Bottom of the lowest band, from local energies, in a tetragonal lattice with space group P4₃22

A particle in the infinite continuum has H = −∇² + V, where

V = 1.5 C₁ − 3 C₂
C₁ = cos x + cos y
C₂ = cos x sin y cos z + sin x cos y sin z

The coordinates are the phases bᵢ·r of the cell's reciprocal basis, so ∇² = ∂x² + ∂y² + 0.75∂z², with energies in units of ħ²b₁²/2m. Reciprocal vectors G = (h, j, l) have integer entries, and |G|² = h² + j² + 0.75l². Bound the least energy E₀, which is measured from V's mean.

Bounds are rounded outwards (lower ones down, upper ones up). Percentages come from the printed numbers.

Term by term V ≥ −(1.5×2 + 3×2) = −9, and subdividing the cell proves V ≥ v = −4.86. To improve on E₀ ≥ −4.86, write H = (∇ + ∇S)†·(∇ + ∇S) + ε, with S real and periodic. Here ε = V + ∇²S − |∇S|² is the local energy of exp(−S). The first term is nonnegative and annihilates exp(−S), so min ε ≤ E₀ ≤ max ε (Barta).

Build S from C₁ and C₂. Each symmetrized wave C below has −∇²C = tC, so its coefficient in ∇Cᵢ·∇Cⱼ is that in CᵢCⱼ times (tᵢ + tⱼ − t)/2.

wave | t | size at most
C₁ | 1 | 2
C₂ | 2.75 | 2
C₃ = sin x sin z + sin y cos z | 1.75 | 2
C₄ = cos x cos y | 2 | 1
C₅ = cos 2x + cos 2y | 4 | 2
C₆ = sin 2x cos y sin z + cos x sin 2y cos z | 5.75 | 2
C₇ = cos 2x sin y cos z + sin x cos 2y sin z | 5.75 | 2
C₈ = cos 2x cos 2z − cos 2y cos 2z | 7 | 2
C₉ = cos 2x cos 2y | 8 | 1
C₁₀ = sin 2x sin 2y sin 2z | 11 | 1

C₁² = 1 + 2 C₄ + (1/2) C₅, so |∇C₁|² = 1 − (1/2) C₅
C₁C₂ = (1/2) C₃ + (1/2) C₆ + (1/2) C₇, so ∇C₁·∇C₂ = (1/2) C₃ − (1/2) C₆ − (1/2) C₇
C₂² = 1/4 + (1/4) C₈ − (1/4) C₉ + (1/4) C₁₀, so |∇C₂|² = 11/16 − (3/16) C₈ + (5/16) C₉ − (11/16) C₁₀

For S = s₁C₁ + s₂C₂, ε has mean −s₁² − 0.6875 s₂², and its terms include C₁ times 1.5 − s₁ and C₂ times −3 − 2.75 s₂.

The coefficients 1.5 and −12/11 would make ∇²S cancel V. Tuned for a term-by-term estimate, S = −1.1 C₂ gives
ε = −0.831875 + 1.5 C₁ + 0.025 C₂ + 0.226875 C₈ − 0.378125 C₉ + 0.831875 C₁₀.
The waves add up to at most 4.714 in size, so E₀ ≥ −5.55, which is no better than v.

Tuned for the true minimum, S = 0.49 C₁ − 0.69 C₂ gives
ε = −0.56741875 + 1.01 C₁ − 1.1025 C₂ + 0.3381 C₃ + 0.12005 C₅ − 0.3381 C₆ − 0.3381 C₇ + 0.08926875 C₈ − 0.14878125 C₉ + 0.32731875 C₁₀.
At (π, π, 0), ε ≈ −2.50, and subdivision proves −2.61 ≤ ε ≤ 2.5 everywhere.

Since min ε is concave in S, it can be maximized numerically, and then proved by subdivision. The listed waves join S in order of their terms' sizes in the last ε above. The shortfall is measured from the upper end of −2.0968 ≤ E₀ ≤ −2.0967, which Ritz's method and a Schur complement give in 575 fully symmetric functions (the ground state is positive, so it has that symmetry).

waves in S | rounded coefficients of C₁, C₂ | E₀ ≥ | relative shortfall | time
C₁ and C₂ | 0.49, −0.70 | −2.61 | 24% | 0.2 s
+ C₃, C₆ | 0.61, −0.59 | −2.51 | 20% | 0.5 s
+ C₅, C₇, C₁₀ | 0.70, −0.76 | −2.31 | 10% | 2.2 s
+ C₄, C₈, C₉ | 0.71, −0.77 | −2.26 | 7.8% | 0.5 s
+ 10 more from the previous row's ε | 0.85, −0.81 | −2.171 | 3.5% | 0.8 s
+ 20 more from the previous row's ε | 0.96, −0.77 | −2.127 | 1.4% | 2.1 s

The dual of the first row minimizes the energy over densities subject only to the uncertainty relation ⟨−∇²⟩ ≥ (1/4) ⟨C₁⟩²/⟨1 − (1/2) C₅⟩ and those for other mixtures of C₁ and C₂. These means are uncertified:

mean of | relaxed density | ground state
C₁ | −1.3 | −1.3
C₂ | 0.47 | 0.40
−∇² | 0.77 | 1.1

Second-order perturbation theory gives −1.5²×1/1 − 3²×(1/4)/2.75 ≈ −3.068, which is provably too low, by about 46% of |E₀|.